Anticommuting sets for the transverse-field Ising model on the complete bipartite graph of 3 + 3 sites

Each site has a spin ½ with Pauli matrices X, Y, Z, and a string is a product of these. Enclose the lowest eigenvalue E₀ of
  (a) H = −2Z₁Z₄ − 2Z₁Z₅ − 2Z₁Z₆ − 2Z₂Z₄ − 2Z₂Z₅ − 2Z₂Z₆ − 2Z₃Z₄ − 2Z₃Z₅ − 2Z₃Z₆ − 5X₁ − 5X₂ − 5X₃ − 5X₄ − 5X₅ − 5X₆
  (b) H = 2Z₁Z₄ + 2Z₁Z₅ + 2Z₁Z₆ + 2Z₂Z₄ + 2Z₂Z₅ + 2Z₂Z₆ + 2Z₃Z₄ + 2Z₃Z₅ + 2Z₃Z₆ − 3X₁ − 3X₂ − 4X₃ − 3X₄ − 4X₅ − 3X₆

Bounds are rounded outwards (lower ones down, upper ones up). Percentages come from the rounded numbers as printed.

(a) Giving each term its own lowest eigenvalue, E₀ ≥ −48. These terms anticommute:
  Z₁Z₄ with X₁, X₄
  Z₁Z₅ with X₁, X₅
  Z₁Z₆ with X₁, X₆
  Z₂Z₄ with X₂, X₄
  Z₂Z₅ with X₂, X₅
  Z₂Z₆ with X₂, X₆
  Z₃Z₄ with X₃, X₄
  Z₃Z₅ with X₃, X₅
  Z₃Z₆ with X₃, X₆
A sum Σ aP of mutually anticommuting strings squares to Σ a², so it is at least −√(Σ a²). Splitting the terms into such groups,
  −5X₁ − 2Z₁Z₄ ≥ −√(25 + 4) = −√29
  −5X₂ − 2Z₂Z₄ ≥ −√(25 + 4) = −√29
  −5X₃ − 2Z₃Z₅ ≥ −√(25 + 4) = −√29
  −5X₄ − 2Z₃Z₄ ≥ −√(25 + 4) = −√29
  −5X₅ − 2Z₁Z₅ ≥ −√(25 + 4) = −√29
  −5X₆ − 2Z₂Z₆ ≥ −√(25 + 4) = −√29
  −2Z₂Z₅ − 2Z₁Z₆ − 2Z₃Z₆ ≥ −6 (term by term)
and E₀ ≥ −6 − 6√29 ≥ −38.3110.

Putting a = ⟨P⟩ gives Σ⟨P⟩² ≤ 1 on any such set. These inequalities can be added with weights, even where the sets overlap. The weighted sets
  2 × {Z₁Z₄, X₄}
  1 × {Z₂Z₄, X₂}
  1 × {Z₂Z₄, X₄}
  2 × {Z₃Z₄, X₃}
  1 × {Z₁Z₅, X₁}
  1 × {Z₁Z₅, X₅}
  1 × {Z₂Z₅, X₂}
  1 × {Z₂Z₅, X₅}
  1 × {Z₃Z₅, X₃}
  1 × {Z₃Z₅, X₅}
  2 × {Z₁Z₆, X₁}
  1 × {Z₂Z₆, X₂}
  1 × {Z₂Z₆, X₆}
  2 × {Z₃Z₆, X₆}
add up to 2⟨Z₁Z₄⟩² + 2⟨Z₁Z₅⟩² + 2⟨Z₁Z₆⟩² + 2⟨Z₂Z₄⟩² + 2⟨Z₂Z₅⟩² + 2⟨Z₂Z₆⟩² + 2⟨Z₃Z₄⟩² + 2⟨Z₃Z₅⟩² + 2⟨Z₃Z₆⟩² + 3⟨X₁⟩² + 3⟨X₂⟩² + 3⟨X₃⟩² + 3⟨X₄⟩² + 3⟨X₅⟩² + 3⟨X₆⟩² ≤ 18. By Cauchy–Schwarz, with each squared coupling divided by its coefficient in that sum,
  ⟨H⟩² ≤ 18·(4/2 + 4/2 + 4/2 + 4/2 + 4/2 + 4/2 + 4/2 + 4/2 + 4/2 + 25/3 + 25/3 + 25/3 + 25/3 + 25/3 + 25/3) = 1224,
so E₀ ≥ −6√34 ≥ −34.9858.

For an upper bound, take these blocks side by side (unnormalized, with Z = 1 on ↑):
  7|↑↑⟩ + 4|↑↓⟩ + 4|↓↑⟩ + 3|↓↓⟩ on sites 1 and 5, with ⟨X₁⟩ = ⟨X₅⟩ = 8/9, ⟨Z₁⟩ = ⟨Z₅⟩ = 4/9, ⟨Z₁Z₅⟩ = 13/45
  7|↑↑⟩ + 4|↑↓⟩ + 4|↓↑⟩ + 3|↓↓⟩ on sites 2 and 4, with ⟨X₂⟩ = ⟨X₄⟩ = 8/9, ⟨Z₂⟩ = ⟨Z₄⟩ = 4/9, ⟨Z₂Z₄⟩ = 13/45
  2|↑↑⟩ + |↑↓⟩ + |↓↑⟩ + |↓↓⟩ on sites 3 and 6, with ⟨X₃⟩ = ⟨X₆⟩ = 6/7, ⟨Z₃⟩ = ⟨Z₆⟩ = ⟨Z₃Z₆⟩ = 3/7
A term's mean is the product of its parts' means in the blocks. This gives ⟨H⟩ = −2·(4/9)·(4/9) − 2·(13/45) − 2·(4/9)·(3/7) − 2·(13/45) − 2·(4/9)·(4/9) − 2·(4/9)·(3/7) − 2·(3/7)·(4/9) − 2·(3/7)·(4/9) − 2·(3/7) − 5·(8/9) − 5·(8/9) − 5·(6/7) − 5·(8/9) − 5·(8/9) − 5·(6/7) ≤ −30.6758.

Hence −34.9858 ≤ E₀ ≤ −30.6758, a gap of 14% of the trial energy's depth below the spectrum's mean (at 0). Numerically (uncertified) E₀ ≈ −32.2661, so the lower bound has 63% of the slack. In the numerical ground state the sets have Σ⟨P⟩² ≈ 0.89, 0.89, 0.89, 0.89, 0.89, 0.89, 0.89, 0.89, 0.89, 0.89, 0.89, 0.89, 0.89, 0.89. Equality in the bound would need, among other things, ⟨Z₁Z₄⟩ ≈ 0.51, ⟨Z₁Z₅⟩ ≈ 0.51 and ⟨Z₁Z₆⟩ ≈ 0.51, where that state has 0.31, 0.31 and 0.31.

(b) Term by term, E₀ ≥ −38. Grouping the terms,
  −3X₁ + 2Z₁Z₄ ≥ −√(9 + 4) = −√13
  −3X₂ + 2Z₂Z₄ ≥ −√(9 + 4) = −√13
  −4X₃ + 2Z₃Z₅ ≥ −√(16 + 4) = −2√5
  −3X₄ + 2Z₃Z₄ ≥ −√(9 + 4) = −√13
  −4X₅ + 2Z₁Z₅ ≥ −√(16 + 4) = −2√5
  −3X₆ + 2Z₁Z₆ ≥ −√(9 + 4) = −√13
  2Z₂Z₅ + 2Z₂Z₆ + 2Z₃Z₆ ≥ −6 (term by term)
and E₀ ≥ −6 − 4√5 − 4√13 ≥ −29.3665.

The weighted sets
  3 × {Z₁Z₄, X₄}
  2 × {Z₂Z₄, X₂}
  1 × {Z₂Z₄, X₄}
  3 × {Z₃Z₄, X₃}
  1 × {Z₁Z₅, X₁}
  2 × {Z₁Z₅, X₅}
  3 × {Z₂Z₅, X₅}
  2 × {Z₃Z₅, X₃}
  1 × {Z₃Z₅, X₅}
  3 × {Z₁Z₆, X₁}
  2 × {Z₂Z₆, X₂}
  1 × {Z₂Z₆, X₆}
  3 × {Z₃Z₆, X₆}
add up to 3⟨Z₁Z₄⟩² + 3⟨Z₁Z₅⟩² + 3⟨Z₁Z₆⟩² + 3⟨Z₂Z₄⟩² + 3⟨Z₂Z₅⟩² + 3⟨Z₂Z₆⟩² + 3⟨Z₃Z₄⟩² + 3⟨Z₃Z₅⟩² + 3⟨Z₃Z₆⟩² + 4⟨X₁⟩² + 4⟨X₂⟩² + 5⟨X₃⟩² + 4⟨X₄⟩² + 6⟨X₅⟩² + 4⟨X₆⟩² ≤ 27. By Cauchy–Schwarz,
  ⟨H⟩² ≤ 27·(4/3 + 4/3 + 4/3 + 4/3 + 4/3 + 4/3 + 4/3 + 4/3 + 4/3 + 9/4 + 9/4 + 16/5 + 9/4 + 16/6 + 9/4) = 3627/5,
so E₀ ≥ −26.9333.

For an upper bound, take these blocks side by side:
  2|↑↑⟩ + |↑↓⟩ + 6|↓↑⟩ + 2|↓↓⟩ on sites 1 and 5, with ⟨X₁⟩ = ⟨X₅⟩ = 28/45, ⟨Z₁⟩ = −7/9, ⟨Z₅⟩ = 7/9, ⟨Z₁Z₅⟩ = −29/45
  2|↑↑⟩ + |↑↓⟩ + 7|↓↑⟩ + 2|↓↓⟩ on sites 2 and 4, with ⟨X₂⟩ = ⟨X₄⟩ = 16/29, ⟨Z₂⟩ = −24/29, ⟨Z₄⟩ = 24/29, ⟨Z₂Z₄⟩ = −21/29
  2|↑↑⟩ + |↑↓⟩ + 6|↓↑⟩ + 2|↓↓⟩ on sites 3 and 6, with ⟨X₃⟩ = ⟨X₆⟩ = 28/45, ⟨Z₃⟩ = −7/9, ⟨Z₆⟩ = 7/9, ⟨Z₃Z₆⟩ = −29/45
This gives ⟨H⟩ = 2·(−7/9)·(24/29) + 2·(−29/45) + 2·(−7/9)·(7/9) + 2·(−21/29) + 2·(−24/29)·(7/9) + 2·(−24/29)·(7/9) + 2·(−7/9)·(24/29) + 2·(−7/9)·(7/9) + 2·(−29/45) − 3·(28/45) − 3·(16/29) − 4·(28/45) − 3·(16/29) − 4·(28/45) − 3·(28/45) ≤ −23.6166.

Hence −26.9333 ≤ E₀ ≤ −23.6166, a gap of 14% of the trial energy's depth below the spectrum's mean (at 0). Numerically E₀ ≈ −24.2550, so the lower bound has 81% of the slack. In the ground state the sets have Σ⟨P⟩² ≈ 0.82, 0.82, 0.82, 0.85, 0.75, 0.85, 0.85, 0.80, 0.80, 0.82, 0.82, 0.82, 0.75. Equality in the bound would need, among other things, ⟨X₃⟩ ≈ 0.80, ⟨X₁⟩ ≈ 0.75 and ⟨X₂⟩ ≈ 0.75, where that state has 0.72, 0.65 and 0.65.